The vertical singlet–triplet gap of biacetyl, by partitioning

Biacetyl, C₄H₆O₂, has the SMILES CC(=O)C(C)=O, whose order numbers its heavy atoms. The conformer taken has these (x, y, z) in Å and their images under x → −x and (y, z) → (−y, −z): C1 (0, 0.85, −1.79), C2 (0, −0.23, −0.74), O3 (0, −1.43, −0.99), H on C1 (−0.88, 1.50, −1.66), H on C1 (0, 0.40, −2.78). Ĥ is the Coulomb Hamiltonian of 30 electrons (16 more are frozen) in 17 orbitals: 5ag² 5bu² 6ag² 6bu² 7ag² 7bu² 1au² 8ag² 1bg² 8bu² 9ag² 2au² 9bu² 2bg² 10ag² of Hartree–Fock (RHF) in cc-pVDZ, and the lowest 2 of the 13 virtual combinations closest to the STO-3G space. Its rounded integrals define a finite-basis problem, not the continuum one. Energies are in mEh, with totals counted from E(RHF) = −304.710 Eh. The Fock levels are 5ag −1035, 5bu −1019 (27% on H), 6ag −869, 6bu −725, 7ag −691, 7bu −658, 1au −626 (23% on H), 8ag −607, 1bg −587 (38% on H), 8bu −584 (44% on H), 9ag −550 (41% on H), 2au −514 (24% on H), 9bu −501, 2bg −498, 10ag −408, 3au 142 and 3bg 298. Percentages are uncertified weights of orbitals on atoms (all H together) and, below, of vectors in excitations i → a of the RHF determinant (only the largest are listed). The active orbitals are then relaxed to minimize the mean energy of the two states below (CASSCF), and keep their names.

Bound G = E(triplet) − E(singlet) between the lowest states of each spin in these orbitals (labels in C₂h), from growing sets of perturbatively selected configurations. Bounds are rounded outwards. Widths are taken from the printed bounds; other table entries, intermediate steps and diagnostics use unrounded values.

As an exception, the bounds on G come from the printed bounds on the two energies. The Ritz bound U is rounded up.

Each set starts from the heaviest configuration in its spin's lowest state, as found by an untimed diagonalization. The kept configurations give a Ritz bound U, with residual r. Replacing Ĥ's block among the others by anything smaller gives a lower bound, as a small Schur complement. Two choices are a flat floor q, and a scaled diagonal U + κ(D − U), with D each configuration's mean energy. The best q and κ are found from that whole block, and proved by Cholesky factorizations. For small r, the scaled bound is usually about U − e₂/κ, where e₂ = Σr²/(D − U) is the second-order correction.

The singlet (1799 ¹Ag states) starts from RHF's occupations. Its largest second-order terms are 12.4 (2au 2bg → 3au 3bg), 10.0 (2bg² → 3au²) and 7.04 (1au 2bg → 3au 3bg). With a residual norm of 246.75 and q = 164, the flat bound is 85.49 − √(78.51² + 246.75²) ≈ −173.5.
kept | ms | U | ‖r‖ | q | flat bound | e₂ | κ | scaled bound | state that limits κ
1 | 2300 | 7.0 | 247 | 164 | −173.5 | 60.5 | 0.27 | −137.0 | 43% 10ag² → 3au²
7 | 2000 | −30.0 | 196 | 164 | −174.8 | 34.0 | 0.31 | −129.2 | 39% 10ag² → 3au²
28 | 2300 | −61.0 | 98.4 | 301 | −88.6 | 5.85 | 0.41 | −76.2 | 24% 9bu² → 3au²
109 | 1900 | −67.0 | 33.5 | 465 | −69.4 | 0.551 | 0.53 | −68.2 | 13% 7ag 10ag → 3au²
318 | 1900 | −67.59 | 13.0 | 658 | −67.86 | 0.0756 | 0.59 | −67.74 | 8.3% 8ag 2bg 10ag → 3au² 3bg
810 | 3800 | −67.670 | 3.72 | 1058 | −67.684 | 0.00564 | 0.63 | −67.681 | 9.7% 9ag² 10ag² → 3au² 3bg²
With 318 kept, the scaled bound is 0.064 under the uncertified −67.676, and the flat one 0.18. Plain U − e₂ is no bound: with 1 kept it gives −53.5, above that −67.676.

The triplet (2310 ³Au states) starts from 10ag → 3au. Its largest second-order terms are 34.9 (9bu → 3bg), 12.1 (9bu 2bg → 3au²) and 10.3 (2bg 10ag → 3au 3bg). With a residual norm of 273.86 and q = 231, the flat bound is 192.87 − √(38.13² + 273.86²) ≈ −83.7.
kept | ms | U | ‖r‖ | q | flat bound | e₂ | κ | scaled bound | state that limits κ
1 | 5900 | 154.8 | 274 | 231 | −83.7 | 122 | 0.19 | −59.0 | 19% 9bu → 3bg
7 | 5400 | 108.8 | 221 | 284 | −55.3 | 55.2 | 0.36 | −10.4 | 24% 7ag → 3au
34 | 5700 | 77.2 | 165 | 417 | 2.0 | 23.4 | 0.49 | 29.4 | 9.9% 6bu 2bg → 3au²
131 | 5000 | 54.6 | 84.8 | 546 | 38.2 | 4.74 | 0.53 | 44.8 | 22% 9ag 9bu 10ag → 3au² 3bg
394 | 4900 | 49.39 | 30.4 | 800 | 48.05 | 0.479 | 0.60 | 48.53 | 6.5% 9ag 10ag² → 3au 3bg²
1042 | 8500 | 48.884 | 8.27 | 970 | 48.804 | 0.0299 | 0.64 | 48.833 | 12% 6ag 1bg 9bu 10ag → 3au² 3bg²
With 394 kept, the scaled bound is 0.32 under the uncertified 48.851, and the flat one 0.80. Plain U − e₂ is no bound: with 7 kept it gives 53.6, above that 48.851. Ignoring the signs outside the kept 394, as Gershgorin's discs do, would cut κ from 0.60 to −0.95.

Factorizations show that no other symmetry of either spin in this space falls below its bound. Row by row, with the better lower bound, G lies in [−66.0, 291.8], [19.6, 238.0], [90.4, 153.4], [111.8, 122.8], [116.12, 117.13] and [116.503, 116.565]. The last is [3.1702, 3.1719] eV, with a width of 0.053% of the uncertified |G| = 116.5 mEh. In this space the singlet is lower, as row 2 is the first to show.

Varying C2–C4 (moving its two sides rigidly), with new orbitals and about 45% kept:
C2–C4 | singlet | energy | triplet | energy | G
1.30 Å | ¹Ag, 90% RHF's occupations | [−28.992, −28.985] | ³Au, 77% 10ag → 3au | [71.667, 71.700] | [100.652, 100.692]
1.55 Å | ¹Ag, 90% RHF's occupations | [−67.681, −67.670] | ³Au, 80% 10ag → 3au | [48.833, 48.884] | [116.503, 116.565]
1.80 Å | ¹Ag, 91% RHF's occupations | [−40.069, −40.056] | ³Au, 81% 10ag → 3au | [82.652, 82.703] | [122.708, 122.772]

So G rises at each step from 1.30 Å to 1.80 Å.